Power iteration with two-sided bounds for the Bose–Hubbard model on a bow tie

The bonds ⟨ij⟩ are 1–2, 1–3, 2–3, 3–4, 3–5, 4–5. N bosons have H = −Σ t(bᵢ†bⱼ + bⱼ†bᵢ) + Σ U nᵢ(nᵢ − 1)/2. Enclose the lowest eigenvalue E₀ for
  (a) N = 3; t = 2; U = 1
  (b) N = 3; t = 2 on 1–2, 4–5 and 1 elsewhere; U = −2
  (c) N = 3; t = 1; U = −1

Bounds are rounded outwards (lower ones down, upper ones up). Percentages come from the rounded numbers as printed.

(a) Use the symmetric wavefunction ψ of the N positions, labelled by the sites' occupations. A hop from a site with n bosons then carries a factor n. No off-diagonal element is positive, so by Perron–Frobenius some ground state is nonnegative and has every symmetry. Up to the site permutations (1 4 2 5) and (1 2), the amplitudes (with their weights) are ψ₁ on 30000 (4), ψ₂ on 21000 (12), ψ₃ on 20100 (12), ψ₄ on 20010 (24), ψ₅ on 11100 (12), ψ₆ on 11010 (24), ψ₇ on 10200 (12), ψ₈ on 10110 (24), ψ₉ on 00300 (1). The weight w counts the configurations that share an amplitude, times N!/Π nᵢ!. H is symmetric for the squared norm Σ wψ², and ⟨H⟩ = Σ wψ(Hψ)/Σ wψ². On the amplitudes, H acts as
  (Hψ)₁ = 3ψ₁ − 6ψ₂ − 6ψ₃
  (Hψ)₂ = −2ψ₁ − 3ψ₂ − 2ψ₃ − 4ψ₅
  (Hψ)₃ = −2ψ₁ − 2ψ₂ + ψ₃ − 4ψ₄ − 4ψ₅ − 4ψ₇
  (Hψ)₄ = −2ψ₃ − ψ₄ − 4ψ₆ − 4ψ₈
  (Hψ)₅ = −4ψ₂ − 4ψ₃ − 4ψ₆ − 4ψ₇
  (Hψ)₆ = −4ψ₄ − 2ψ₅ − 2ψ₆ − 4ψ₈
  (Hψ)₇ = −4ψ₃ − 4ψ₅ − ψ₇ − 8ψ₈ − 2ψ₉
  (Hψ)₈ = −4ψ₄ − 4ψ₆ − 4ψ₇ − 4ψ₈
  (Hψ)₉ = −24ψ₇ + 3ψ₉

For any positive ψ, E₀ lies between the least and the greatest ratio Hψ/ψ (Collatz–Wielandt), taken entry by entry. A well-chosen constant minus H amplifies the ground state, at least for the first few steps. Apply −H repeatedly, removing common factors. Each row gives valid bounds, rounded outwards, with the first entry that sets each, and the best are kept:
ψ | Hψ | least ratio | greatest ratio
(1, 1, 1, 1, 1, 1, 1, 1, 1) | (−9, −11, −15, −11, −16, −12, −19, −16, −21) | −21.0000 (ψ₉) | −9.0000 (ψ₁)
(9, 11, 15, 11, 16, 12, 19, 16, 21) | (−129, −145, −209, −153, −228, −164, −313, −232, −393) | −18.7143 (ψ₉) | −13.1818 (ψ₂)
(129, 145, 209, 153, 228, 164, 313, 232, 393) | (−1737, −2023, −3115, −2155, −3324, −2324, −4703, −3448, −6333) | −16.1146 (ψ₉) | −13.4651 (ψ₁)
The last ψ has ⟨H⟩ = −77735421/5296017 ≤ −14.6780.

Hence −16.1146 ≤ E₀ ≤ −14.6780, a gap of 9.8% of the trial energy's depth below the best unsymmetrized configuration (at 0). Numerically (uncertified) E₀ ≈ −14.7001, so the lower bound has 98% of the slack.

(b) Now
  (Hψ)₁ = −6ψ₁ − 6ψ₂ − 3ψ₃
  (Hψ)₂ = −2ψ₁ − 6ψ₂ − ψ₃ − 2ψ₅
  (Hψ)₃ = −ψ₁ − ψ₂ − 2ψ₃ − 2ψ₄ − 4ψ₅ − 2ψ₇
  (Hψ)₄ = −ψ₃ − 4ψ₄ − 4ψ₆ − 2ψ₈
  (Hψ)₅ = −2ψ₂ − 4ψ₃ − 2ψ₆ − 2ψ₇
  (Hψ)₆ = −4ψ₄ − ψ₅ − 2ψ₆ − 2ψ₈
  (Hψ)₇ = −2ψ₃ − 2ψ₅ − 4ψ₇ − 4ψ₈ − ψ₉
  (Hψ)₈ = −2ψ₄ − 2ψ₆ − 2ψ₇ − 4ψ₈
  (Hψ)₉ = −12ψ₇ − 6ψ₉

Apply −4 − H repeatedly:
ψ | Hψ | least ratio | greatest ratio
(1, 1, 1, 1, 1, 1, 1, 1, 1) | (−15, −11, −12, −11, −10, −9, −13, −10, −18) | −18.0000 (ψ₉) | −9.0000 (ψ₆)
(11, 7, 8, 7, 6, 5, 9, 6, 14) | (−132, −84, −90, −68, −74, −56, −102, −66, −192) | −13.7143 (ψ₉) | −9.7142 (ψ₄)
(44, 28, 29, 20, 25, 18, 33, 21, 68) | (−519, −335, −336, −223, −274, −183, −392, −226, −804) | −11.9643 (ψ₂) | −10.1666 (ψ₆)
(343, 223, 220, 143, 174, 111, 260, 142, 532) | (−4056, −2592, −2508, −1520, −2068, −1252, −2928, −1596, −6312) | −11.8851 (ψ₅) | −10.6293 (ψ₄)
The last ψ has ⟨H⟩ = −49924608/4376096 ≤ −11.4084.

Hence −11.8851 ≤ E₀ ≤ −11.4084, a gap of 8.8% of the trial energy's depth below the best unsymmetrized configuration (at −6). Numerically E₀ ≈ −11.4485, so the lower bound has 92% of the slack.

(c) Now
  (Hψ)₁ = −3ψ₁ − 3ψ₂ − 3ψ₃
  (Hψ)₂ = −ψ₁ − 3ψ₂ − ψ₃ − 2ψ₅
  (Hψ)₃ = −ψ₁ − ψ₂ − ψ₃ − 2ψ₄ − 2ψ₅ − 2ψ₇
  (Hψ)₄ = −ψ₃ − 2ψ₄ − 2ψ₆ − 2ψ₈
  (Hψ)₅ = −2ψ₂ − 2ψ₃ − 2ψ₆ − 2ψ₇
  (Hψ)₆ = −2ψ₄ − ψ₅ − ψ₆ − 2ψ₈
  (Hψ)₇ = −2ψ₃ − 2ψ₅ − 2ψ₇ − 4ψ₈ − ψ₉
  (Hψ)₈ = −2ψ₄ − 2ψ₆ − 2ψ₇ − 2ψ₈
  (Hψ)₉ = −12ψ₇ − 3ψ₉

Apply −3 − H repeatedly:
ψ | Hψ | least ratio | greatest ratio
(1, 1, 1, 1, 1, 1, 1, 1, 1) | (−9, −7, −9, −7, −8, −6, −11, −8, −15) | −15.0000 (ψ₉) | −6.0000 (ψ₆)
(6, 4, 6, 4, 5, 3, 8, 5, 12) | (−48, −34, −50, −30, −42, −26, −70, −40, −132) | −11.0000 (ψ₉) | −7.5000 (ψ₄)
(30, 22, 32, 18, 27, 17, 46, 25, 96) | (−252, −182, −266, −152, −234, −130, −406, −212, −840) | −8.8261 (ψ₇) | −7.6470 (ψ₆)
(162, 116, 170, 98, 153, 79, 268, 137, 552) | (−1344, −986, −1486, −798, −1266, −702, −2282, −1164, −4872) | −8.8861 (ψ₆) | −8.1428 (ψ₄)
The last ψ has ⟨H⟩ = −24662616/2891484 ≤ −8.5293.

Hence −8.8261 ≤ E₀ ≤ −8.5293, a gap of 5.4% of the trial energy's depth below the best unsymmetrized configuration (at −3). Numerically E₀ ≈ −8.5348, so the lower bound has 98% of the slack.